The order of the low levels of two electrons on charges 3/2, 3/2, 3/2 and 1 (centred triangle, R = 1.5 bohr)

Two electrons move in the continuum around fixed point charges: X(2), X(3) and X(4) form an equilateral triangle, at a distance R from X(1) at its centre, where R = 1.5. In atomic units Ĥ = h₁ + h₂ + 1/r₁₂, with h = −∇²/2 − (3/2)/r_X(1) − (3/2)/r_X(2) − (3/2)/r_X(3) − 1/r_X(4). Energies omit the Coulomb energy among the centres, (3/2)/1.5 + 2·(9/4)/1.5 + 2·(3/2)/2.598 + (9/4)/2.598 ≈ 6.021. The point group is C2v, with X(1) at (0, 0, 0.14), X(2) at (0, 1.30, −0.61), X(3) at (0, −1.30, −0.61) and X(4) at (0, 0, 1.64). Levels are numbered 1¹A₁, 2¹A₁, … in each sector. How much of their order can be proved?

Bounds are rounded outwards (lower ones down, upper ones up). Gaps come from the printed numbers.

The states of h below −0.68 are counted by the eigenvalues above 1 of its Birman–Schwinger kernel. Expanding that in 1540 Sturmians, with a bound on the rest, shows that eigenvalue number 31 is at most 0.977, so there are only 30: 13×a₁ + 7×b₂ + 7×b₁ + 3×a₂. Gaussian orbitals |i⟩ approximate those, and 3×a₁ + 2×b₂ + a₂ + b₁ more allow for correlation. Bounds on their residuals prove h ≥ Σ eᵢ|i⟩⟨i| − 0.68(1 − P), where P projects on all 37. These are the main ones used below, with their radius about the centre of charge, their mean inverse distance from each kind of centre (which shows where they sit) and their e:

orbital | √⟨r²⟩ | ⟨1/r_X(1)⟩ | ⟨1/r_X(2)⟩ | ⟨1/r_X(4)⟩ | e
1a₁ | 1.07 | 1.51 | 0.76 | 0.61 | −3.831
1b₂ | 1.61 | 0.71 | 1.05 | 0.42 | −2.953
2a₁ | 1.65 | 0.83 | 0.77 | 0.78 | −2.663
3a₁ | 1.96 | 0.91 | 0.58 | 0.82 | −2.128
1b₁ | 1.8 | 0.70 | 0.53 | 0.48 | −2.076
4a₁ | 2.2 | 0.54 | 0.56 | 0.48 | −1.695
2b₂ | 2.2 | 0.56 | 0.52 | 0.55 | −1.652

Without repulsion a configuration has its bare energy, the sum of its e. A state with an electron outside P is only known to lie above −3.831 − 0.68 = −4.511, a ceiling on every bound from these orbitals. Bazley's projection restores part of the repulsion: by Cauchy–Schwarz, 1/r₁₂ is at least the operator that is (Q r₁₂ Q)⁻¹ on a set Q of configurations and 0 elsewhere, so that replacement lowers every level. Here Q holds all 1369 products, and the true Ĥ in the same space gives upper bounds (30 s). Each gap is relative to the level's distance below the one-electron ion at −3.826.

level | leading configuration (uncertified) | its bare energy | lower | upper | gap
1¹A₁ | (1a₁)² 94% | −3.831 − 3.831 = −7.662 | −6.841 | −6.783 | 2.0%
1³B₂ | 1a₁ 1b₂ 98% | −3.831 − 2.953 = −6.784 | −6.258 | −6.238 | 0.83%
1¹B₂ | 1a₁ 1b₂ 95% | −3.831 − 2.953 = −6.784 | −6.055 | −6.005 | 2.3%
1³A₁ | 1a₁ 2a₁ 98% | −3.831 − 2.663 = −6.494 | −5.955 | −5.934 | 1.0%
2¹A₁ | 1a₁ 2a₁ 87% | −3.831 − 2.663 = −6.494 | −5.813 | −5.770 | 2.2%
2³A₁ | 1a₁ 3a₁ 97% | −3.831 − 2.128 = −5.959 | −5.458 | −5.429 | 1.8%
1³B₁ | 1a₁ 1b₁ 97% | −3.831 − 2.076 = −5.907 | −5.389 | −5.365 | 1.6%
3¹A₁ | 1a₁ 3a₁ 52% | −3.831 − 2.128 = −5.959 | −5.378 | −5.310 | 4.6%
1¹B₁ | 1a₁ 1b₁ 93% | −3.831 − 2.076 = −5.907 | −5.310 | −5.262 | 3.3%
4¹A₁ | (1b₂)² 34% | −2.953 − 2.953 = −5.906 | −5.227 | −5.157 | 5.3%
2³B₂ | 1b₂ 2a₁ 98% | −2.953 − 2.663 = −5.616 | −5.167 | −5.150 | 1.3%
2¹B₂ | 1a₁ 2b₂ 55% | −3.831 − 1.652 = −5.483 | −5.076 | −5.052 | 2.0%
3³A₁ | 1a₁ 4a₁ 96% | −3.831 − 1.695 = −5.526 | −5.064 | −5.043 | 1.7%
5¹A₁ | 1a₁ 4a₁ 79% | −3.831 − 1.695 = −5.526 | −5.025 | −4.984 | 3.5%
3³B₂ | 1a₁ 2b₂ 95% | −3.831 − 1.652 = −5.483 | −5.023 | −5.002 | 1.8%

The same calculation puts every other level at −4.916 or above, so exactly 8·1 + 7·3 = 29 states lie lower, counting each level's spin and spatial degeneracy. The proved order is 1¹A₁ < 1³B₂ < 1¹B₂ < 1³A₁ < 2¹A₁ < 2³A₁ < {1³B₁, 3¹A₁, 1¹B₁} < {4¹A₁, 2³B₂} < {2¹B₂, 3³A₁} < {5¹A₁, 3³B₂}, with chains of overlapping enclosures in braces. Within braces, 1³B₁ lies below 1¹B₁. Repulsion puts 2¹B₂ below 5¹A₁, although 1a₁ 2b₂ starts 0.043 above 1a₁ 4a₁.

Separate Temple–Lehmann bounds with correlated Gaussians narrow 1¹A₁ to [−6.7906621, −6.7906222], 1³B₂ to [−6.2396840, −6.2396598], 1¹B₂ to [−6.0119010, −6.0118509] and 2¹B₂ to [−5.0610, −5.0558].

Where one configuration makes up at least half of both a triplet and a singlet of the same symmetry, the best of these enclosures test Hund's rule. The means are those of the pure configuration in each spin:

configuration | levels | ⟨r₁₂⟩ | ⟨1/r₁₂⟩ | singlet − triplet | lower level
1a₁ 1b₂ | 1³B₂, 1¹B₂ | 2.05, 1.52 | 0.555, 0.853 | [0.2277588, 0.2278331] | triplet
1a₁ 2a₁ | 1³A₁, 2¹A₁ | 2.00, 1.64 | 0.571, 0.825 | [0.121, 0.185] | triplet
1a₁ 3a₁ | 2³A₁, 3¹A₁ | 2.12, 1.99 | 0.543, 0.764 | [0.051, 0.148] | triplet
1a₁ 1b₁ | 1³B₁, 1¹B₁ | 2.07, 1.81 | 0.563, 0.711 | [0.055, 0.127] | triplet
1a₁ 4a₁ | 3³A₁, 5¹A₁ | 2.31, 2.25 | 0.502, 0.563 | [0.018, 0.080] | triplet
1a₁ 2b₂ | 3³B₂, 2¹B₂ | 2.32, 2.27 | 0.503, 0.562 | [−0.0590, −0.0328] | singlet